Stark shift of iodoborane at 80 kV/cm

Treat iodoborane (SMILES BI) as a rigid rotor with principal axes a, b and c, ignoring nuclear spin. Its calculated dipole (B3LYP/def2-TZVPPD) is 0.42 D along the a axis. With no angular momentum about the field, a state is a function of the field's direction n = (x, y, z) in the frame (a, b, c). In GHz, with its rounded rotational constants, a coupling of 0.5034 per D·kV/cm and L = −i n×∇ on the unit sphere,

H = 229.1 L_x² + 8.762 L_y² + 8.439 L_z² − 16.9x.

Bound its lowest eigenvalue E, and how well 80 kV/cm orients the dipole. All claims are about this model, not about experiment.

Bounds, including derived ones and any figure marked "at least", are rounded outwards (lower ones down, upper ones up). Gaps and percentages come from the printed bounds.

The field term alone gives E ≥ −16.9. To use the kinetic energy, take Barta's bound E ≥ min Hψ/ψ with ψ = exp(k·n). The linear part of this local energy is (17.201k_x − 16.9)x, when k_y = k_z = 0, and the rest is −229.1(n×k)_x² − 8.762(n×k)_y² − 8.439(n×k)_z². Cancelling the linear part, with k ≈ (0.983, 0, 0), proves E ≥ −8.46. The better choice k = (0.7, 0, 0) has

Hψ/ψ ≈ −4.859x − 4.135y² − 4.293z².

Add 4.3(x² + y² + z² − 1), which is zero, and complete the squares:

4.3(x − 0.565)² + 0.1649y² + 0.00662z² − 5.673.

Done in exact fractions, this gives E ≥ −5.68.

From above, k = (0.83, 0, 0) has |⟨n⟩| = coth 2|k| − 1/(2|k|) = 0.472608, with |k| = 0.830000, and energy (0.472608/0.830000)(8.6005·0.83² − 16.9·0.83). Hence E ≤ −4.613.

For a convergent ladder, keep the spherical harmonics up to J, and within the rest replace the field term by its minimum, −16.9. That lowers H and leaves only shell J + 1 coupled; higher shells lie above 8.439(J + 2)(J + 3) − 16.9. At J = 0 the coupled levels solve E = −16.9²/[3(0.30 − E)], the rest of shell 1 lies at 220.64 and 220.96, and the bound is the least of all these.

J | lower | Ritz (upper) | gap/|E| | time
0 | −9.7 | 0 | 209% | 4 ms
1 | −4.76 | −4.40 | 7.7% | 4 ms
2 | −4.6494 | −4.6457 | 0.080% | 4 ms
3 | −4.648791 | −4.648777 | 0.00030% | 5 ms
4 | −4.6487896 | −4.6487895 | 2.2×10⁻⁶% | 10 ms

So the exponentials miss E by 22% from below and 0.77% from above, and the ladder passes them at J = 1 and J = 2. Second-order perturbation theory, −(16.9²/17.201)/3 = −5.535, is too low by at least 0.88. Harmonic libration about the field, with quanta 16.89 and 17.21, gives half their sum less 16.9, or 0.15, too high by at least 4.7.

E is concave in the field, and its slope against the relative field is −16.9⟨cos⟩, for the angle between dipole and field. At 79.2 and 80.8 kV/cm it is at least −4.56848 and −4.72955, against at most −4.64878 midway. So (−4.56848 + 4.64878)/0.01 ≤ 16.9⟨cos⟩ ≤ (−4.64878 + 4.72955)/0.01, and for iodoborane ⟨cos⟩ lies in [0.4751, 0.4780]. The next eigenvalue of this H, 17.201 above E without a field, lies in [19.60818, 19.60819] by the last row's matrices, which is 24.2569 to 24.2570 above it.

Gaps and ratios use the printed bounds unless stated. Intermediate decimals and uncertified values are each rounded from full precision. The comparisons with E use the table's best bounds, which are tighter than the worked exponentials'.